Contact forces on a line: energy bounds for ABC with masses 4 : 1 : 2

Particles on a continuous line, at zero total momentum, have H = Σpᵢ²/2mᵢ − Σgᵢⱼ δ(xᵢ − xⱼ), with ħ = 1, masses m_A = 4, m_B = 1 and m_C = 2, and couplings g_AC = 2, g_BC = 3 and g_AB = 1, 2 or 5. Bound the bottom E of the spectrum of ABC, and test its stability.

Bounds given as decimals are rounded outwards (lower ones down, upper ones up), and decimal values of ε down. Percentages come from the printed numbers.

Pairs. If the kinetic energy is shared out as Σaᵢⱼpᵢⱼ², with pᵢⱼ conjugate to xᵢ − xⱼ, each attractive pair contributes at least −g²/4a. With μ the reduced mass, the naive a = 1/(4μ) drops the pairs' overall motion, and Hall and Post's a = (mᵢ + mⱼ)/(2μΣm) does not. Their optimized version also mixes spectators' momenta into each pᵢⱼ (particles are numbered alphabetically). Percentages are gaps to the best upper bound, relative to its size.
For g_AB = 1, the attractive pairs AB, AC and BC get a = (5/16, 3/16, 3/8) and E ≥ −4/5 − 16/3 − 6 = −182/15 (62%), or a = (25/56, 9/28, 9/28) and E ≥ −14/25 − 28/9 − 7 ≥ −10.672 (42%). With p₁₂ = (p₁ − p₂)/2 + (5/28)p₃, p₁₃ = (p₁ − p₃)/2 − (1/16)p₂ and p₂₃ = (p₂ − p₃)/2 − (3/13)p₁, the shares can be a = (0.20954, 0.31028, 0.59412), rounded down, and E ≥ −8.204 (9.2%).
For g_AB = 2, the attractive pairs AB, AC and BC get a = (5/16, 3/16, 3/8) and E ≥ −16/5 − 16/3 − 6 = −218/15 (50%), or a = (25/56, 9/28, 9/28) and E ≥ −56/25 − 28/9 − 7 ≥ −12.352 (27%). With p₁₂ = (p₁ − p₂)/2 + (5/28)p₃, p₁₃ = (p₁ − p₃)/2 + (1/38)p₂ and p₂₃ = (p₂ − p₃)/2 − (9/58)p₁, the shares can be a = (0.3411, 0.2784, 0.5158), rounded down, and E ≥ −10.886 (12%).
For g_AB = 5, the attractive pairs AB, AC and BC get a = (5/16, 3/16, 3/8) and E ≥ −20 − 16/3 − 6 = −94/3 (55%), or a = (25/56, 9/28, 9/28) and E ≥ −14 − 28/9 − 7 = −217/9 (19%). With p₁₂ = (p₁ − p₂)/2 + (1/5)p₃, p₁₃ = (p₁ − p₃)/2 + (5/22)p₂ and p₂₃ = (p₂ − p₃)/2 + (1/30)p₁, the shares can be a = (0.52690, 0.22092, 0.37496), rounded down, and E ≥ −22.39 (11%).

Orderings. Cut space into the orderings of the particles, and split each contact's g into shares y and y′ for the two orderings that meet there. In one ordering, give the particles numbers u that step up by y from left to right. Completing the squares |∂ᵢΨ + 2mᵢuᵢΨ|², with Σmu shifted to 0, absorbs those shares and leaves the energy ε = −2[Σmu² − (Σmu)²/Σm], so E ≥ min ε. One choice is y = g/2. Another is Barta's, 2mᵢuᵢ = −∂ᵢ ln ψ for ψ = exp(−Σκᵢⱼ|xᵢ − xⱼ|) with κ = μg, and then ε is ψ's local energy. Mirror images are counted together.
For g_AB = 1, κ = 4/5 (AB), 8/3 (AC) and 2 (BC).
ordering | ε for y = g/2 | 2mu from ψ | its ε
ABC | −75/7 | −52/15, −6/5, 14/3 | −23/3
ACB | −75/7 | −52/15, 2/3, 14/5 | −83/15
BAC | −27/7 | −14/5, −28/15, 14/3 | −49/5
Halving is limited by ABC, where u = (0, 1/2, 2) and E ≥ −2[33/4 − (9/2)²/7] = −75/7 (43%). Barta's choice is limited by BAC, and gives E ≥ −49/5 (30%).
For g_AB = 2, κ = 8/5 (AB), 8/3 (AC) and 2 (BC).
ordering | ε for y = g/2 | 2mu from ψ | its ε
ABC | −117/7 | −64/15, −2/5, 14/3 | −39/5
ACB | −75/7 | −64/15, 2/3, 18/5 | −133/15
BAC | −40/7 | −18/5, −16/15, 14/3 | −181/15
Halving is limited by ABC, where u = (0, 1, 5/2) and E ≥ −2[27/2 − 6²/7] = −117/7 (72%). Barta's choice is limited by BAC, and gives E ≥ −181/15 (24%).
For g_AB = 5, κ = 4 (AB), 8/3 (AC) and 2 (BC).
ordering | ε for y = g/2 | 2mu from ψ | its ε
ABC | −45 | −20/3, 2, 14/3 | −13
ACB | −75/7 | −20/3, 2/3, 6 | −71/3
BAC | −115/7 | −6, 4/3, 14/3 | −71/3
Halving is limited by ABC, where u = (0, 5/2, 4) and E ≥ −2[153/4 − (21/2)²/7] = −45 (123%). Barta's choice is limited by ACB, and gives E ≥ −71/3 (17%).

Best shares. Maximizing min ε, with y + y′ ≥ g at each contact, is a convex problem, whose solution is rounded here. The last column compares its multipliers with the orderings' probabilities in the best one-term trial state, each rounded so that they add up to 1. For g_AB = 1:
ordering | y | ε | probability
ABC | −0.029, 1.65 | −7.563 | 0.254 / 0.252
ACB | 0.773, 1.35 | −7.559 | 0.368 / 0.406
BAC | 1.029, 1.227 | −7.560 | 0.378 / 0.342
So E ≥ −7.563, and with six decimals in y, E ≥ −7.560 (0.64%, 0.06 s).
For g_AB = 2:
ordering | y | ε | probability
ABC | 0.52, 1.39 | −9.752 | 0.254 / 0.276
ACB | 0.82, 1.61 | −9.767 | 0.355 / 0.370
BAC | 1.48, 1.18 | −9.730 | 0.391 / 0.354
So E ≥ −9.767, and with six decimals in y, E ≥ −9.749 (0.41%, 0.01 s).
For g_AB = 5:
ordering | y | ε | probability
ABC | 2.14, 0.42 | −20.32 | 0.276 / 0.320
ACB | 0.97, 2.58 | −20.36 | 0.305 / 0.281
BAC | 2.86, 1.03 | −20.42 | 0.419 / 0.399
So E ≥ −20.42, and with six decimals in y, E ≥ −20.38 (0.89%, 0.02 s).

Upper bounds. The state exp(−Σ c × gap between neighbours) is continuous if each rate c depends only on the two groups that the gap separates, and an ordering then has weight Π1/c, as does its mirror image.
For g_AB = 1, ψ has c = 52/15 (A|BC), 14/5 (B|AC) and 14/3 (C|AB), and the weighted mean of its ε gives E ≤ −7.432. Rates (3.8, 2.8, 4.5) give −7.474, and a sum of six such terms gives −7.512 (0.5 s).
For g_AB = 2, ψ has c = 64/15 (A|BC), 18/5 (B|AC) and 14/3 (C|AB), and the weighted mean of its ε gives E ≤ −9.649. Rates (4.5, 3.5, 4.7) give −9.681, and a sum of six such terms gives −9.709 (0.7 s).
For g_AB = 5, ψ has c = 20/3 (A|BC), 6 (B|AC) and 14/3 (C|AB), and the weighted mean of its ε gives E ≤ −779/39. Rates (7.1, 5.7, 5) give −20.12, and a sum of six such terms gives −20.20 (0.4 s).

Result. The same method bounds the fragments, whose energies are the break-up thresholds. For g_AB = 1, −7.560 ≤ E ≤ −7.512. The thresholds obey E(BC) ≥ −3, E(AC) ≥ −8/3 and E(AB) ≥ −2/5, so ABC is stable by at least 4.5. For g_AB = 2, −9.749 ≤ E ≤ −9.709. The thresholds obey E(BC) ≥ −3, E(AC) ≥ −8/3 and E(AB) ≥ −8/5, so ABC is stable by at least 6.7. For g_AB = 5, −20.38 ≤ E ≤ −20.20. The thresholds obey E(AB) ≥ −10, E(BC) ≥ −3 and E(AC) ≥ −8/3, so ABC is stable by at least 10.